Three-index conditions on a few orbitals: purine (C₅H₄N₄), (8e, 8o)

The model geometry is planar Cs, with these bond lengths in Å: C1–N1 1.33; C1–N4 1.32; C2–N1 1.32; C2–C3 1.39; C3–N2 1.37; C3–C5 1.42; C4–N2 1.29; C4–N3 1.37; C5–N3 1.36; C5–N4 1.32; C1–H1 1.08; C2–H2 1.08; C4–H3 1.07; N3–H4 1.01. Angles: N3–C5–C3 106°, N4–C5–C3 125°, C2–C3–C5 116°, N2–C3–C5 109°, C1–N4–C5 113°, H4–N3–C5 126°, H2–C2–C3 123°, H3–C4–N3 122°, H1–C1–N4 116°. H is the Coulomb Hamiltonian of 8 electrons in the 8 natural orbitals of a ¹A′ CASSCF/6-31G solution, with 27 inner orbitals (23 a′, 4 a″) kept full. This finite model is defined by its integrals in double precision, and its lower bounds say nothing about the continuum.

Orbitals (Cs labels; main atomic weights):
1 (a′): σ(C1–N1, C1–H1); C1 2s 26%, N1 2p 24%, H1 1s 24%
2 (a′): σ(C2–N1); N1 2p 49%, C2 2p 27%
3 (a′): σ(C1–N1, C1–H1); C1 2p 40%, N1 2p 30%
4 (a″): π(C1–N1, C2–N1); N1 2p 58%, C2 2p 20%
5 (a″): π*(C1–N1, C2–N1); N1 2p 39%, C2 2p 27%
6 (a′): σ*(C1–N1, C2–N1); C1 2s 24%, N1 2s 21%, N1 2p 14%
7 (a′): σ*(C2–N1); N1 2p 32%, C2 2p 19%, C2 2s 14%
8 (a′): σ*(C1–N1, C1–H1); H1 1s 39%, C1 2p 39%

The determinant Φ with occupations |22220000⟩ lies at −409.2585 hartree. E is H's lowest singlet eigenvalue, in millihartree (mEh) from there, and −E will be called the correlation energy. On which orbitals must T1 and T2′ be imposed to mend the DQG lower bound?

Energy bounds are rounded outwards (lower ones down, upper ones up). The gaps and percentages that follow come from the printed numbers.

⟨H⟩ is linear in the one- and two-electron density matrices (the moments), so its minimum under conditions that every state obeys is a lower bound, here certified in interval arithmetic. The minimizing moments are called the optimum. With annihilators a, occupations n = a†a and their total N, ⟨B†B⟩ ≥ 0 for any linear combination B of monomials aa (D), a†a† (Q) or a†a (G). For aaa (T1) or a†aa (T2), the three-electron terms cancel in ⟨B†B + BB†⟩ ≥ 0. T2′ is ⟨B†B + CC†⟩ ≥ 0, where C is of type a†aa and B adds single annihilators to it. The moments are spin-invariant, and obey the sum rules ⟨X(N − 8)⟩ = ⟨XS_z⟩ = 0 for X = 1 or a†a.

Full CI (924 ¹A′ functions) gives a state Ψ with the leading weights |22220000⟩ 0.955, |22202000⟩ 0.011, |21211100⟩ 0.0036, |21211010⟩ 0.0029, |22111010⟩ 0.0025, |22020002⟩ 0.0024 and occupations 1.984, 1.982, 1.979, 1.963, 0.037, 0.020, 0.019, 0.017. Ψ proves E ≤ −96.745 and is numerically exact, so a lower bound's gap to that is its own slack. DQG gives E ≥ −102.35 in 0.6 s, a gap of 5.605 mEh, or 5.8% of the correlation energy.

Restricted to k orbitals, T1 and T2′ are matrices with one row for each operator, or k(2k² − k + 1) spin-adapted rows. The DQG optimum, with (uncertified) occupations 1.982, 1.980, 1.978, 1.960, 0.040, 0.021, 0.020, 0.020, violates them by over 10⁻⁵ on 0 of the 28 pairs, 13 of the 56 triples and 41 of the 70 quadruples of orbitals. An eigenvalue is the least value of a condition's mean square over B with coefficients of norm 1. Each line below adds the conditions on one of the most violated sets to DQG, or on all sets of a size at once, as separate matrices.
orbitals | rows | lowest eigenvalue | E ≥ | DQG gap closed
{3,4,5} | 48 | −0.00096 | −102.33 | 0.4%
{1,3,6} | 48 | −0.00095 | −102.34 | 0.2%
{6,7,8} | 48 | −0.00054 | −102.34 | 0.2%
{3,4,5,8} | 116 | −0.0025 | −102.19 | 2.9%
{2,3,4,5} | 116 | −0.0015 | −102.30 | 0.9%
{1,3,6,8} | 116 | −0.0013 | −102.28 | 1.2%
{1,6,7,8} | 116 | −0.0013 | −102.19 | 2.9%
all pairs | 392 | – | −102.35 | 0%
all triples | 2688 | – | −102.26 | 1.6%
all quadruples | 8120 | – | −101.75 | 11%

Now grow the best of those quadruples, 1 [σ(C1–N1, C1–H1)], 6 [σ*(C1–N1, C2–N1)], 7 [σ*(C2–N1)] and 8 [σ*(C1–N1, C1–H1)], by adding each time the orbital that exposes the lowest eigenvalue. The DQG optimum violates T2′ on the set. Take B₁ = a†₆↓a₈↑a₁↑, B₂ = a†₈↓a₆↑a₁↑, B₃ = a†₈↓a₇↑a₁↑ and B₄ = a†₈↓a₈↑a₁↑ (braces are anticommutators).
rounded mean of | Ψ | DQG
{B₁†, B₁} = n₁↑(1−n₆↓)n₈↑ + (1−n₁↑)n₆↓(1−n₈↑) = n₆↓ − n₁↑n₆↓ + n₁↑n₈↑ − n₆↓n₈↑ | 0.00637 | 0.00789
{B₂†, B₂} = n₁↑n₆↑(1−n₈↓) + (1−n₁↑)(1−n₆↑)n₈↓ | 0.00825 | 0.00563
{B₃†, B₃} = n₁↑n₇↑(1−n₈↓) + (1−n₁↑)(1−n₇↑)n₈↓ | 0.00876 | 0.00536
{B₄†, B₄} = n₁↑n₈↑(1−n₈↓) + (1−n₁↑)(1−n₈↑)n₈↓ | 0.00409 | 0.00263
{B₁†, B₂} = −[n₁↑ + (1−n₁↑)]a†₈↑a†₈↓a₆↓a₆↑ = −a†₈↑a†₈↓a₆↓a₆↑ | −0.00210 | −0.00266
{B₁†, B₃} = [n₁↑ + (1−n₁↑)]a†₈↑a†₈↓a₇↑a₆↓ = a†₈↑a†₈↓a₇↑a₆↓ | 0.00120 | 0.00138
{B₁†, B₄} = −[n₁↑n₈↑ − (1−n₁↑)(1−n₈↑)]a†₈↓a₆↓ = (1 − n₁↑ − n₈↑)a†₈↓a₆↓ | 0.00009 | −0.00056
{B₂†, B₃} = [n₁↑(1−n₈↓) − (1−n₁↑)n₈↓]a†₆↑a₇↑ = (n₁↑ − n₈↓)a†₆↑a₇↑ | 0.00317 | 0.00243
{B₂†, B₄} = [n₁↑(1−n₈↓) − (1−n₁↑)n₈↓]a†₆↑a₈↑ = (n₁↑ − n₈↓)a†₆↑a₈↑ | 0.00182 | 0.00243
{B₃†, B₄} = [n₁↑(1−n₈↓) − (1−n₁↑)n₈↓]a†₇↑a₈↑ = (n₁↑ − n₈↓)a†₇↑a₈↑ | −0.00250 | −0.00156
For B = B₁ + 3B₂ − 2B₃ − 3B₄, the last column gives ⟨B†B + BB†⟩ = 0.00789 + 9×0.00563 + 4×0.00536 + 9×0.00263 − 6×0.00266 − 4×0.00138 + 6×0.00056 − 12×0.00243 − 18×0.00243 − 12×0.00156 = −0.00607, against 0.03373 in Ψ. With 116 rows on {1,6,7,8} (0.8 s), E ≥ −102.19: 2.9% of the DQG gap is closed.

Adding orbital 2, 3, 4 or 5 would expose an eigenvalue of −0.0022, −0.0023, −0.00040 or −0.00034, so 3 [σ(C1–N1, C1–H1)] is next. The previous optimum violates T1 on the enlarged set. Take B₁ = a₈↑a₁↓a₁↑, B₂ = a₆↑a₃↑a₁↓ and B₃ = a₇↑a₃↑a₁↓.
rounded mean of | Ψ | optimum
{B₁†, B₁} = n₁↑n₁↓n₈↑ + (1−n₁↑)(1−n₁↓)(1−n₈↑) = 1 − n₁↑ − n₁↓ − n₈↑ + n₁↑n₁↓ + n₁↑n₈↑ + n₁↓n₈↑ | 0.00623 | 0.00825
{B₂†, B₂} = n₁↓n₃↑n₆↑ + (1−n₁↓)(1−n₃↑)(1−n₆↑) | 0.00801 | 0.00558
{B₃†, B₃} = n₁↓n₃↑n₇↑ + (1−n₁↓)(1−n₃↑)(1−n₇↑) | 0.00692 | 0.00478
{B₁†, B₂} = −[n₁↓ + (1−n₁↓)]a†₁↑a†₈↑a₆↑a₃↑ = −a†₁↑a†₈↑a₆↑a₃↑ | 0.00355 | 0.00359
{B₁†, B₃} = −[n₁↓ + (1−n₁↓)]a†₁↑a†₈↑a₇↑a₃↑ = −a†₁↑a†₈↑a₇↑a₃↑ | −0.00294 | −0.00307
{B₂†, B₃} = [n₁↓n₃↑ − (1−n₁↓)(1−n₃↑)]a†₆↑a₇↑ = −(1 − n₁↓ − n₃↑)a†₆↑a₇↑ | 0.00327 | 0.00297
For B = 2B₁ − 3B₂ + 3B₃, the last column gives ⟨B†B + BB†⟩ = 4×0.00825 + 9×0.00558 + 9×0.00478 − 12×0.00359 − 12×0.00307 − 18×0.00297 = −0.00714, against 0.02255 in Ψ.
The previous optimum violates T2′ on the enlarged set. Take B₁ = a†₆↓a₈↑a₁↑, B₂ = a†₇↓a₆↑a₃↑, B₃ = a†₆↓a₇↑a₃↑ and B₄ = a†₆↓a₆↑a₃↑, with {B₁†, B₂} = 0.
rounded mean of | Ψ | optimum
{B₁†, B₁} = n₁↑(1−n₆↓)n₈↑ + (1−n₁↑)n₆↓(1−n₈↑) = n₆↓ − n₁↑n₆↓ + n₁↑n₈↑ − n₆↓n₈↑ | 0.00637 | 0.00767
{B₂†, B₂} = n₃↑n₆↑(1−n₇↓) + (1−n₃↑)(1−n₆↑)n₇↓ | 0.00792 | 0.00697
{B₃†, B₃} = n₃↑(1−n₆↓)n₇↑ + (1−n₃↑)n₆↓(1−n₇↑) | 0.00623 | 0.00505
{B₄†, B₄} = n₃↑n₆↑(1−n₆↓) + (1−n₃↑)(1−n₆↑)n₆↓ | 0.00605 | 0.00400
{B₁†, B₃} = [(1−n₆↓) + n₆↓]a†₁↑a†₈↑a₇↑a₃↑ = a†₁↑a†₈↑a₇↑a₃↑ | 0.00294 | 0.00307
{B₁†, B₄} = [(1−n₆↓) + n₆↓]a†₁↑a†₈↑a₆↑a₃↑ = a†₁↑a†₈↑a₆↑a₃↑ | −0.00355 | −0.00359
{B₂†, B₃} = −[n₃↑ + (1−n₃↑)]a†₆↑a†₆↓a₇↓a₇↑ = −a†₆↑a†₆↓a₇↓a₇↑ | −0.00182 | −0.00267
{B₂†, B₄} = −[n₃↑n₆↑ − (1−n₃↑)(1−n₆↑)]a†₆↓a₇↓ = (1 − n₃↑ − n₆↑)a†₆↓a₇↓ | −0.00075 | 0.00010
{B₃†, B₄} = [n₃↑(1−n₆↓) − (1−n₃↑)n₆↓]a†₇↑a₆↑ = (n₃↑ − n₆↓)a†₇↑a₆↑ | 0.00186 | 0.00165
For B = 2B₁ − B₂ − 2B₃ + 2B₄, the last column gives ⟨B†B + BB†⟩ = 4×0.00767 + 0.00697 + 4×0.00505 + 4×0.00400 − 8×0.00307 − 8×0.00359 − 4×0.00267 − 4×0.00010 − 8×0.00165 = −0.00371, against 0.01144 in Ψ. With 230 rows on {1,3,6,7,8} (1.3 s), E ≥ −101.49: 15% of the DQG gap is closed.

Adding orbital 2, 4 or 5 would expose an eigenvalue of −0.0026, −0.00080 or −0.0013, so 2 [σ(C2–N1)] is next. The previous optimum violates T1 on the enlarged set. Take B₁ = a₈↑a₆↑a₂↑ and B₂ = a₈↑a₆↑a₃↑.
rounded mean of | Ψ | optimum
{B₁†, B₁} = n₂↑n₆↑n₈↑ + (1−n₂↑)(1−n₆↑)(1−n₈↑) = 1 − n₂↑ − n₆↑ − n₈↑ + n₂↑n₆↑ + n₂↑n₈↑ + n₆↑n₈↑ | 0.00412 | 0.00300
{B₂†, B₂} = n₃↑n₆↑n₈↑ + (1−n₃↑)(1−n₆↑)(1−n₈↑) | 0.00338 | 0.00270
{B₁†, B₂} = [n₆↑n₈↑ − (1−n₆↑)(1−n₈↑)]a†₂↑a₃↑ = −(1 − n₆↑ − n₈↑)a†₂↑a₃↑ | −0.00286 | −0.00311
In the last column the cross term's size exceeds the Cauchy–Schwarz limit √(0.00300×0.00270) = 0.00285. For B = B₁ + B₂, ⟨B†B + BB†⟩ = 0.00300 + 0.00270 − 2×0.00311 = −0.00052, against 0.00178 in Ψ.
The previous optimum violates T2′ on the enlarged set. Take B₁ = a†₃↓a₈↑a₁↑, B₂ = a†₃↓a₆↑a₃↑, B₃ = a†₃↓a₆↑a₂↑ and B₄ = a†₃↓a₇↑a₃↑.
rounded mean of | Ψ | optimum
{B₁†, B₁} = n₁↑(1−n₃↓)n₈↑ + (1−n₁↑)n₃↓(1−n₈↑) = n₃↓ − n₁↑n₃↓ + n₁↑n₈↑ − n₃↓n₈↑ | 0.00619 | 0.00740
{B₂†, B₂} = n₃↑(1−n₃↓)n₆↑ + (1−n₃↑)n₃↓(1−n₆↑) | 0.00647 | 0.00560
{B₃†, B₃} = n₂↑(1−n₃↓)n₆↑ + (1−n₂↑)n₃↓(1−n₆↑) | 0.00544 | 0.00436
{B₄†, B₄} = n₃↑(1−n₃↓)n₇↑ + (1−n₃↑)n₃↓(1−n₇↑) | 0.00502 | 0.00434
{B₁†, B₂} = [(1−n₃↓) + n₃↓]a†₁↑a†₈↑a₆↑a₃↑ = a†₁↑a†₈↑a₆↑a₃↑ | −0.00355 | −0.00382
{B₁†, B₃} = [(1−n₃↓) + n₃↓]a†₁↑a†₈↑a₆↑a₂↑ = a†₁↑a†₈↑a₆↑a₂↑ | −0.00079 | −0.00131
{B₁†, B₄} = [(1−n₃↓) + n₃↓]a†₁↑a†₈↑a₇↑a₃↑ = a†₁↑a†₈↑a₇↑a₃↑ | 0.00294 | 0.00307
{B₂†, B₃} = [(1−n₃↓)n₆↑ − n₃↓(1−n₆↑)]a†₃↑a₂↑ = −(n₃↓ − n₆↑)a†₃↑a₂↑ | −0.00250 | −0.00285
{B₂†, B₄} = [n₃↑(1−n₃↓) − (1−n₃↑)n₃↓]a†₆↑a₇↑ = (n₃↑ − n₃↓)a†₆↑a₇↑ | 0.00089 | 0.00082
{B₃†, B₄} = [(1−n₃↓) + n₃↓]a†₂↑a†₆↑a₇↑a₃↑ = a†₂↑a†₆↑a₇↑a₃↑ | −0.00109 | −0.00132
For B = 3B₁ + 3B₂ + 2B₃ − 2B₄, the last column gives ⟨B†B + BB†⟩ = 9×0.00740 + 9×0.00560 + 4×0.00436 + 4×0.00434 − 18×0.00382 − 12×0.00131 − 12×0.00307 − 12×0.00285 − 12×0.00082 + 8×0.00132 = −0.00300, against 0.01516 in Ψ. With 402 rows on {1,2,3,6,7,8} (3.3 s), E ≥ −99.57: 50% of the DQG gap is closed.

Adding orbital 4 or 5 would expose an eigenvalue of −0.0014 or −0.0011, so 4 [π(C1–N1, C2–N1)] is next. The previous optimum violates T1 on the enlarged set. Take B₁ = a₇↑a₄↓a₁↑, B₂ = a₈↑a₄↓a₁↑, B₃ = a₆↑a₄↓a₁↑ and B₄ = a₈↑a₄↓a₃↑.
rounded mean of | Ψ | optimum
{B₁†, B₁} = n₁↑n₄↓n₇↑ + (1−n₁↑)(1−n₄↓)(1−n₇↑) = 1 − n₁↑ − n₄↓ − n₇↑ + n₁↑n₄↓ + n₁↑n₇↑ + n₄↓n₇↑ | 0.006025 | 0.006386
{B₂†, B₂} = n₁↑n₄↓n₈↑ + (1−n₁↑)(1−n₄↓)(1−n₈↑) | 0.005697 | 0.005725
{B₃†, B₃} = n₁↑n₄↓n₆↑ + (1−n₁↑)(1−n₄↓)(1−n₆↑) | 0.005623 | 0.005301
{B₄†, B₄} = n₃↑n₄↓n₈↑ + (1−n₃↑)(1−n₄↓)(1−n₈↑) | 0.004432 | 0.004413
{B₁†, B₂} = [n₁↑n₄↓ − (1−n₁↑)(1−n₄↓)]a†₇↑a₈↑ = −(1 − n₁↑ − n₄↓)a†₇↑a₈↑ | −0.000171 | −0.001064
{B₁†, B₃} = [n₁↑n₄↓ − (1−n₁↑)(1−n₄↓)]a†₇↑a₆↑ = −(1 − n₁↑ − n₄↓)a†₇↑a₆↑ | 0.001696 | 0.002269
{B₁†, B₄} = [n₄↓ + (1−n₄↓)]a†₁↑a†₇↑a₈↑a₃↑ = a†₁↑a†₇↑a₈↑a₃↑ | 0.002339 | 0.002393
{B₂†, B₃} = [n₁↑n₄↓ − (1−n₁↑)(1−n₄↓)]a†₈↑a₆↑ = −(1 − n₁↑ − n₄↓)a†₈↑a₆↑ | 0.000236 | 0.001025
{B₂†, B₄} = [n₄↓n₈↑ − (1−n₄↓)(1−n₈↑)]a†₁↑a₃↑ = −(1 − n₄↓ − n₈↑)a†₁↑a₃↑ | 0.002625 | 0.002273
{B₃†, B₄} = [n₄↓ + (1−n₄↓)]a†₁↑a†₆↑a₈↑a₃↑ = a†₁↑a†₆↑a₈↑a₃↑ | −0.001597 | −0.001560
For B = 5B₁ + 5B₂ − 5B₃ − 7B₄, the last column gives ⟨B†B + BB†⟩ = 25×0.006386 + 25×0.005725 + 25×0.005301 + 49×0.004413 − 50×0.001064 − 50×0.002269 − 70×0.002393 − 50×0.001025 − 70×0.002273 − 70×0.001560 = −0.002183, against 0.086373 in Ψ. With 644 rows on {1,2,3,4,6,7,8} (4.3 s), E ≥ −99.19: 56% of the DQG gap is closed.

Orbital 5 [π*(C1–N1, C2–N1)] comes last. With 968 rows on {1,2,3,4,5,6,7,8} (9.2 s), E ≥ −97.014: 95% of the DQG gap is closed, and 0.269 mEh (0.28% of the correlation energy) is left.

So 6 of the 8 orbitals, with 42% of the rows, bring 52% of what all 8 gain.